A lower bound from overlapping impurity models for a C₂₀H₁₄ hydrocarbon with four hexagons in the Hubbard model

The molecule is C₂₀H₁₄, with the SMILES C=C1C=CC2=C3C=CC=CC3=C3C=CC(=C)C=C3C2=C1. Its 20 carbons, numbered in that order, have one π orbital each, and the 23 bonds are 1–2–…–16, 17–18–19–20, 2–20, 5–19, 6–11, 12–18 and 15–17. The Hamiltonian is H = −t Σ hᵢⱼ + U Σ nᵢ↑nᵢ↓, where hᵢⱼ = Σσ (c†ᵢσ cⱼσ + h.c.) hops along a bond. Here t = 1 and U = 2, so energies are in units of t.

We bound E₀, the lowest energy of this finite lattice model with 20 π electrons, by writing H as small impurity models plus free electrons.

Bounds are rounded outwards (lower ones down, upper ones up). Gaps and their percentages come from the printed numbers.

The Hückel levels are ±2.546, ±2.067, ±2.020, ±1.526, ±1.447, ±1.286, ±0.932, ±0.840, ±0.714 and ±0.059, so 20 free electrons close a shell below a gap of 0.118. The best determinant found, which breaks spin symmetry with |n↑ − n↓| up to 0.75, gives −17.303 and a matrix-product state of bond dimension 320 gives E₀ ≤ −18.407. The difference, 1.104, serves as the correlation energy.

Let P be the spin-summed density matrix of free electrons at a temperature τ. For τ = 0.5, the best of seven tried for single atoms, the chemical potential is 0.00 and the occupations, each rounded from its full value, are 1.99, 1.97 (×2), 1.91, 1.90, 1.86, 1.73, 1.69, 1.61, 1.06, 0.94, 0.39, 0.31, 0.27, 0.14, 0.10, 0.09, 0.03 (×2) and 0.01. In P, atom i is tied to just one other orbital, its bath fᵢ ∝ Σ Pᵢⱼcⱼ over j ≠ i. Since 2n↑n↓ = (n − 1)² + (n − 1), we take from H, for each atom, the two-orbital piece (nᵢ − 1)² − vΣσ(c†ᵢσfᵢσ + h.c.), with fᵢ normalized. What remains has no interaction, and the lowest energies of all the parts add up to a lower bound, although the fᵢ overlap. A piece's lowest energy is 0.5 − √(0.25 + 4v²). Below, fᵢ is row i of 100P, rounded and without its smallest entries, for the first of the equivalent atoms; v is tuned; and the slack is the piece's mean in the symmetry-averaged trial state less its bound.

atoms | fᵢ ∝ | v | energy ≥ | slack
1, 16 | 57c₂ − 8c₄ − 7c₁₉ + 3c₆ | 0.32 | −0.3122 | 0.148
2, 15 | 57c₁ + 50c₂₀ + 49c₃ − 13c₅ − 5c₁₈ + 3c₁₁ | 0.74 | −1.0622 | 0.060
3, 14 | 60c₄ + 49c₂ − 14c₁₉ − 7c₆ + 3c₁₂ + 3c₁₇ | 0.42 | −0.4776 | 0.082
4, 13 | 60c₃ + 52c₅ − 15c₂₀ − 8c₁ − 8c₇ − 6c₁₁ + 3c₉ − 3c₁₈ | 0.53 | −0.6721 | 0.048
5, 12 | 52c₄ + 47c₁₉ + 45c₆ − 13c₂ − 10c₁₂ − 6c₈ − 6c₁₇ − 3c₁₀ + 3c₁₄ | 0.45 | −0.5296 | 0.095
6, 11 | 52c₇ + 47c₁₁ + 45c₅ − 15c₉ − 10c₁₈ − 7c₃ − 6c₁₃ − 4c₂₀ + 3c₁ + 3c₁₅ | 0.52 | −0.6540 | 0.068
7, 10 | 58c₈ + 52c₆ − 17c₁₀ − 8c₄ − 6c₁₉ − 3c₁₂ | 0.49 | −0.6002 | 0.056
8, 9 | 58c₇ + 57c₉ − 15c₁₁ − 6c₅ + 3c₁₃ + 3c₁₈ | 0.47 | −0.5648 | 0.056
17, 20 | 54c₁₈ + 50c₁₅ − 15c₁₃ − 8c₂₀ − 6c₅ − 4c₁₁ + 3c₃ | 0.42 | −0.4776 | 0.100
18, 19 | 54c₁₇ + 47c₁₂ + 45c₁₉ − 14c₁₄ − 10c₆ − 7c₁₆ − 6c₁₀ − 5c₂ − 3c₄ + 3c₈ | 0.62 | −0.8371 | 0.063

The 20 pieces add up to at least −12.3748. H's one-body matrix less theirs has eigenvalues e = ±1.34314, ±0.84635, ±0.79699, ±0.37276, ±0.31421, ±0.23180, ±0.04530, ±0.00908, ±0.00215 and ±0.00020, and the remainder is Σ e(n − 1) over those orbitals. With 20 electrons Σ e(n − 1) is at least −7.924, so E₀ ≥ −7.924 − 12.3748 = −20.2988. The 20 pieces' slacks add up to 1.552, which is 82% of the 1.8918 between this and the upper bound. The pieces take so much hopping that the gap at the Fermi level shrinks from 0.118 to almost nothing in the remainder.

With P unrounded, τ sets how far the baths reach. A piece can also be a bond with its baths (orthogonalized to it and each other), any one-body terms and tuned shares of U. Each bound is found and verified in about 0.5 s for atoms and 2.7 s for bonds, and gaps are shares of the correlation energy.

τ | neighbours' share of Σ Pᵢⱼ², i ≠ j | E₀ ≥ from 20 atoms | gap | E₀ ≥ from 23 bonds | gap
0.1 | 88% | −20.759 | 213% | −19.570 | 105%
0.2 | 89% | −20.541 | 193% | −19.459 | 95%
0.3 | 91% | −20.389 | 180% | −19.334 | 84%
0.5 | 95% | −20.285 | 170% | −19.198 | 72%
0.7 | 97% | −20.401 | 181% | −19.164 | 69%
1 | 99% | −20.664 | 204% | −19.216 | 73%
2 | 99.9% | −21.084 | 242% | −19.429 | 93%

Without baths, the bounds and gaps are −26.875 (767%) for atoms, −24.547 (556%) for bonds, −21.984 (324%) for triples and −20.107 (154%) for connected sets of four. At best, −19.164 ≤ E₀ ≤ −18.407. At other U, the best of those temperatures give:

U | best determinant | E₀ ≤ | τ | E₀ ≥ from atoms | gap | τ | E₀ ≥ from bonds | gap
4 | −10.567 | −12.670 | 1 | −15.869 | 152% | 1 | −13.870 | 57%
8 | −5.621 | −7.170 | 2 | −10.343 | 205% | 2 | −8.215 | 67%